Matching powers in a factorization for a sextic potential on the half-line

(a) A particle on the half-line x > 0, with ψ(0) = 0, has H = −d²/dx² + V with V = x⁶/4 − 2x⁴ + 2x² (ħ²/2m = 1). E₀ is its lowest energy. Choose the factorization so as to cancel as much of V as possible. Does it give E₀ exactly?
(b) As in (a), with V = 4x⁶ − 8x⁴ − 11x²/2.
(c) As in (a), with V = 9x⁶ − 12x⁴ − 21x²/2.

Bounds are rounded outwards (lower ones down, upper ones up). Gaps and percentages come from the rounded numbers as printed.

(a) Writing ψ = xf(x) makes f a radial function in 3 dimensions, with ∇²f = f″ + 2f′/x and weight x².

For real W(x), integrating ‖f′ + Wf‖² by parts gives H = A†A + U, with A = d/dx + W and U = V + div W − W², where div W = W′ + 2W/x (it is enough to treat f that vanish near x = 0). As A†A ≥ 0, E₀ ≥ inf U, and a number lies under U if the difference can be written with no negative term. Take W = ax³ + bx, and cancel the coefficients in U of
  x⁶: 1/4 − a² = 0, take a = 1/2
  x⁴: −2ab − 2 = −b − 2 = 0, so b = −2

With W = x³/2 − 2x,
  div W = 5x²/2 − 6 and W² = x⁶/4 − 2x⁴ + 4x²
  U = x²/2 − 6
  U + 6 = x²/2 ≥ 0
so E₀ ≥ −6, though not with equality, as U isn't constant.

It pays to cancel less. For W = 2x³/5 − 7x/5,
  div W = 2x² − 21/5 and W² = 4x⁶/25 − 28x⁴/25 + 49x²/25
  U = 9x⁶/100 − 22x⁴/25 + 51x²/25 − 21/5
  U + 24/5 = 9x⁶/100 − 22x⁴/25 + 51x²/25 + 3/5 = (9/100)x²(x² − 5)² + (1/50)(x² − 21/4)² + 39/800 ≥ 0
so E₀ ≥ −24/5 = −4.8.

Upper bound. The mean energy of any trial state is at least E₀. Take f = φ = x⁹ e^(−5x²/4), so that f′/φ = 9/x − 5x/2. Averaging over the normalized φ², ⟨xⁿ⁺²⟩/⟨xⁿ⟩ = (n + 21)/5, so ⟨1/x²⟩ = 5/19, ⟨x²⟩ = 21/5, ⟨x⁴⟩ = 483/25 and ⟨x⁶⟩ = 483/5. Then
  kinetic = ⟨25x²/4 − 45 + 81/x²⟩ = 105/4 − 45 + 405/19 = 195/76
  potential = ⟨x⁶/4 − 2x⁴ + 2x²⟩ = 483/20 − 966/25 + 42/5 = −609/100
and E₀ ≤ 195/76 − 609/100 = −1674/475 < −3.52.

So −4.80 ≤ E₀ ≤ −3.52, a gap of 26% of the zero-point energy (4.91). Numerically (uncertified) E₀ ≈ −3.921. On the same scale the lower bounds −6.00 and −4.80 miss it by 42% and 18%, and the upper by 8.2%.

(b) Take W = ax³ + bx, and cancel the coefficients in U of
  x⁶: 4 − a² = 0, take a = 2
  x⁴: −2ab − 8 = −4b − 8 = 0, so b = −2

With W = 2x³ − 2x,
  div W = 10x² − 6 and W² = 4x⁶ − 8x⁴ + 4x²
  U = x²/2 − 6
  U + 6 = x²/2 ≥ 0
so E₀ ≥ −6, though not with equality, as U isn't constant.

It pays to cancel less. For W = 23x³/12 − 11x/6,
  div W = 115x²/12 − 11/2 and W² = 529x⁶/144 − 253x⁴/36 + 121x²/36
  U = 47x⁶/144 − 35x⁴/36 + 13x²/18 − 11/2
  U + 353/64 = 47x⁶/144 − 35x⁴/36 + 13x²/18 + 1/64 = (x² − 3/2)²(47x²/144 + 1/144) + 5x²/576 ≥ 0
so E₀ ≥ −353/64 > −5.52.

Upper bound. The state f = e^(−ax²/2) has ⟨xⁿ⁺²⟩/⟨xⁿ⟩ = (n + 3)/(2a), and kinetic energy 3a/2. So ⟨H⟩ = 3a/2 + 105/(2a³) − 30/a² − 33/(4a), which has a minimum near a = 1.86, and a = 2 gives E₀ ≤ 3 + 105/16 − 15/2 − 33/8 = −33/16 < −2.06.

A more flexible state does better. Take f = (1 + 14x²)φ with φ = e^(−3x²/2), so that f′/φ = 25x − 42x³. Averaging over the normalized φ², ⟨xⁿ⁺²⟩/⟨xⁿ⟩ = (n + 3)/6, so ⟨x²⟩ = 1/2, ⟨x⁴⟩ = 5/12, ⟨x⁶⟩ = 35/72, ⟨x⁸⟩ = 35/48 and ⟨x¹⁰⟩ = 385/288. Then
  norm = ⟨196x⁴ + 28x² + 1⟩ = 245/3 + 14 + 1 = 290/3
  kinetic = ⟨1764x⁶ − 2100x⁴ + 625x²⟩ = 1715/2 − 875 + 625/2 = 295
  potential = ⟨784x¹⁰ − 1456x⁸ − 1298x⁶ − 162x⁴ − 11x²/2⟩ = 18865/18 − 3185/3 − 22715/36 − 135/2 − 11/4 = −4289/6
and E₀ ≤ (295 − 4289/6)/(290/3) = −2519/580 < −4.34.

So −5.52 ≤ E₀ ≤ −4.34, a gap of 16% of the zero-point energy (7.54). Numerically (uncertified) E₀ ≈ −5.357. On the same scale the lower bounds −6.00 and −5.52 miss it by 8.5% and 2.2%, and the upper bounds −2.06 and −4.34 by 44% and 13%.

(c) Take W = ax³ + bx, and cancel the coefficients in U of
  x⁶: 9 − a² = 0, take a = 3
  x⁴: −2ab − 12 = −6b − 12 = 0, so b = −2

With W = 3x³ − 2x,
  div W = 15x² − 6 and W² = 9x⁶ − 12x⁴ + 4x²
  U = x²/2 − 6
  U + 6 = x²/2 ≥ 0
so E₀ ≥ −6, though not with equality, as U isn't constant.

It pays to cancel less. For W = 47x³/16 − 15x/8,
  div W = 235x²/16 − 45/8 and W² = 2209x⁶/256 − 705x⁴/64 + 225x²/64
  U = 95x⁶/256 − 63x⁴/64 + 43x²/64 − 45/8
  U + 45/8 = 95x⁶/256 − 63x⁴/64 + 43x²/64 = (95/256)x²(x² − 126/95)² + 29x²/1520 ≥ 0
so E₀ ≥ −45/8 > −5.63.

Upper bound. The state f = e^(−ax²/2) has ⟨xⁿ⁺²⟩/⟨xⁿ⟩ = (n + 3)/(2a), and kinetic energy 3a/2. So ⟨H⟩ = 3a/2 + 945/(8a³) − 45/a² − 63/(4a), which has a minimum near a = 2.39, and a = 3 gives E₀ ≤ 9/2 + 35/8 − 5 − 21/4 = −11/8 < −1.37.

A more flexible state does better. Take f = (1 + 12x²)φ with φ = e^(−15x²/8), so that f′/φ = 81x/4 − 45x³. Averaging over the normalized φ², ⟨xⁿ⁺²⟩/⟨xⁿ⟩ = 2(n + 3)/15, so ⟨x²⟩ = 2/5, ⟨x⁴⟩ = 4/15, ⟨x⁶⟩ = 56/225, ⟨x⁸⟩ = 112/375 and ⟨x¹⁰⟩ = 2464/5625. Then
  norm = ⟨144x⁴ + 24x² + 1⟩ = 192/5 + 48/5 + 1 = 49
  kinetic = ⟨2025x⁶ − 3645x⁴/2 + 6561x²/16⟩ = 504 − 486 + 6561/40 = 7281/40
  potential = ⟨1296x¹⁰ − 1512x⁸ − 1791x⁶ − 264x⁴ − 21x²/2⟩ = 354816/625 − 56448/125 − 11144/25 − 352/5 − 21/5 = −252649/625
and E₀ ≤ (7281/40 − 252649/625)/49 < −4.53.

So −5.63 ≤ E₀ ≤ −4.53, a gap of 12% of the zero-point energy (8.81). Numerically (uncertified) E₀ ≈ −5.524. On the same scale the lower bounds −6.00 and −5.63 miss it by 5.4% and 1.2%, and the upper bounds −1.37 and −4.53 by 47% and 11%.